Temple and Schur bounds for Cu₃Ni₂ as a ring of 5

Sites 1, 3, 5 are Cu²⁺ (s = 1/2); sites 2, 4 are Ni²⁺ (s = 1). H = Σ J Sᵢ·Sⱼ over 5 bonds (model values, cm⁻¹):
J = 44 on 4–5
J = 40 on 1–2, 3–4
J = 35 on 2–3
J = −10 on 1–5
Bound E(S), the lowest energy of total spin S, and find the ground state's spin.

Bounds are rounded outwards (lower ones down, upper ones up), and the squared elements w and the terms of Schur's sum are rounded up. Errors and differences come from the printed numbers.

With S(…) summing spins, H is H₀ = 40 S₁·S₂ + 40 S(3,5)·S₄ plus V = −10 S₁·S₅ + 35 S₂·S₃ + 4 S₄·S₅. If S(1,2), S(3,5) and S(3,4,5) have spins a, b and c, H₀ has Kambe's levels ε = 20 a(a+1) − 20 b(b+1) + 20 c(c+1) − 95. Piece by piece,
  −10 S₁·S₅ ≥ −10×(1/2)×(1/2) = −2.5
  35 S₂·S₃ ≥ −35×(1/2)×(1 + 1) = −35
  4 S₄·S₅ ≥ −4×(1/2)×(1 + 1) = −4
So V ≥ −2.5 − 35 − 4 = −41.5.

By Weyl, a sector's nth level is at least its nth ε − 41.5; ρ is this bound for n = 2. Its first Kambe state has ⟨H⟩ = η ≥ E, where each bond of V adds J × projection factors × the dot product of the groups it joins. V's squared elements w to other states follow from 6j symbols, and only nonzero ones are listed. Temple gives E ≥ η − Σw/(ρ − η) if η < ρ. The Schur complement gives E ≥ L if L < ρ and Σ w/(ε − 41.5 − L) ≤ η − L.

S = 1/2, 6 multiplets: (a, b, c) = (1/2, 1, 0) at ε = −120, (1/2, 1, 1) at −80, (1/2, 0, 1) at −40, (3/2, 1, 1) at −20, …
  η = −120 + 0 + 0 + 4×(1/2)×(−2) = −124, and ρ = −121.5.
  To (1/2, 1, 1) at −80: w = (−10 − 4×35)²×1/72 = 312.5
  To (1/2, 0, 1) at −40: w = (−10 + 4×35)²×1/144 < 117.4
  To (3/2, 1, 1) at −20: w = (−10 − 35)²×1/9 = 225
  To (3/2, 0, 1) at 20: w = (−10 + 35)²×1/18 < 34.73
  Temple: E ≥ −124 − 689.63/2.5 ≥ −399.9, worse than Weyl's −161.5.
  Schur: L = −143.3 works, as 312.5/21.8 + 117.4/61.8 + 225/81.8 + 34.73/121.8 ≤ 14.34 + 1.9 + 2.76 + 0.29 = 19.29 ≤ 19.3.

S = 3/2, 7 multiplets: (a, b, c) = (1/2, 1, 1) at ε = −80, (3/2, 1, 0) at −60, (1/2, 0, 1) at −40, (3/2, 1, 1) at −20, …
  η = −80 − 10×(−1/3)×(1/4)×(1/2) + 35×(4/3)×(1/4)×(1/2) + 4×(1/2)×(−1) = −75.75, and ρ = −101.5.
  To (3/2, 1, 0) at −60: w = (−10 − 35)²×1/18 = 112.5
  To (1/2, 0, 1) at −40: w = (−10 + 4×35 − 12×4)²×1/288 < 23.35
  To (3/2, 1, 1) at −20: w = (−10 − 35)²×5/144 < 70.32
  To (1/2, 1, 2) at 0: w = (−10 − 4×35)²×5/576 < 195.4
  To (3/2, 0, 1) at 20: w = (−10 + 35)²×5/72 < 43.41
  To (3/2, 1, 2) at 60: w = (−10 − 35)²×5/144 < 70.32
  Temple fails, as η ≥ ρ.
  Schur: L = −106.3 works, as 112.5/4.8 + 23.35/24.8 + 70.32/44.8 + 195.4/64.8 + 43.41/84.8 + 70.32/124.8 ≤ 23.44 + 0.95 + 1.57 + 3.02 + 0.52 + 0.57 = 30.07 ≤ 30.55.

Diagonalization certifies −136.883 ≤ E(1/2) ≤ −136.882. Errors from that upper end, relative to η − E ≈ −124 + 136.882 = 12.882, with Schur and Ritz keeping the lowest Kambe states exactly:
  Weyl: ≥ −161.5 (191%)
  Temple: ≥ −399.9 (2042%)
  1 state: ≥ −143.3 (50%), ≤ −124 (100%)
  2 states: ≥ −139.6 (21%), ≤ −132.2 (36%)
  3 states: ≥ −137.11 (1.8%), ≤ −135.5 (11%)
  5 states: ≥ −136.893 (0.085%), ≤ −136.806 (0.59%)
Second-order perturbation theory, −124 − 312.5/40 − 117.4/80 − 225/100 − 34.73/140 ≈ −135.8, is too high by 8.4% of η − E.

For other spins Weyl gives E(5/2) ≥ −61.5 from (3/2, 1, 1), E(7/2) ≥ 18.5 from (3/2, 1, 2). So S = 1/2 is lowest, by between −106.3 + 136.882 = 30.582 and −75.75 + 136.883 = 61.133 cm⁻¹.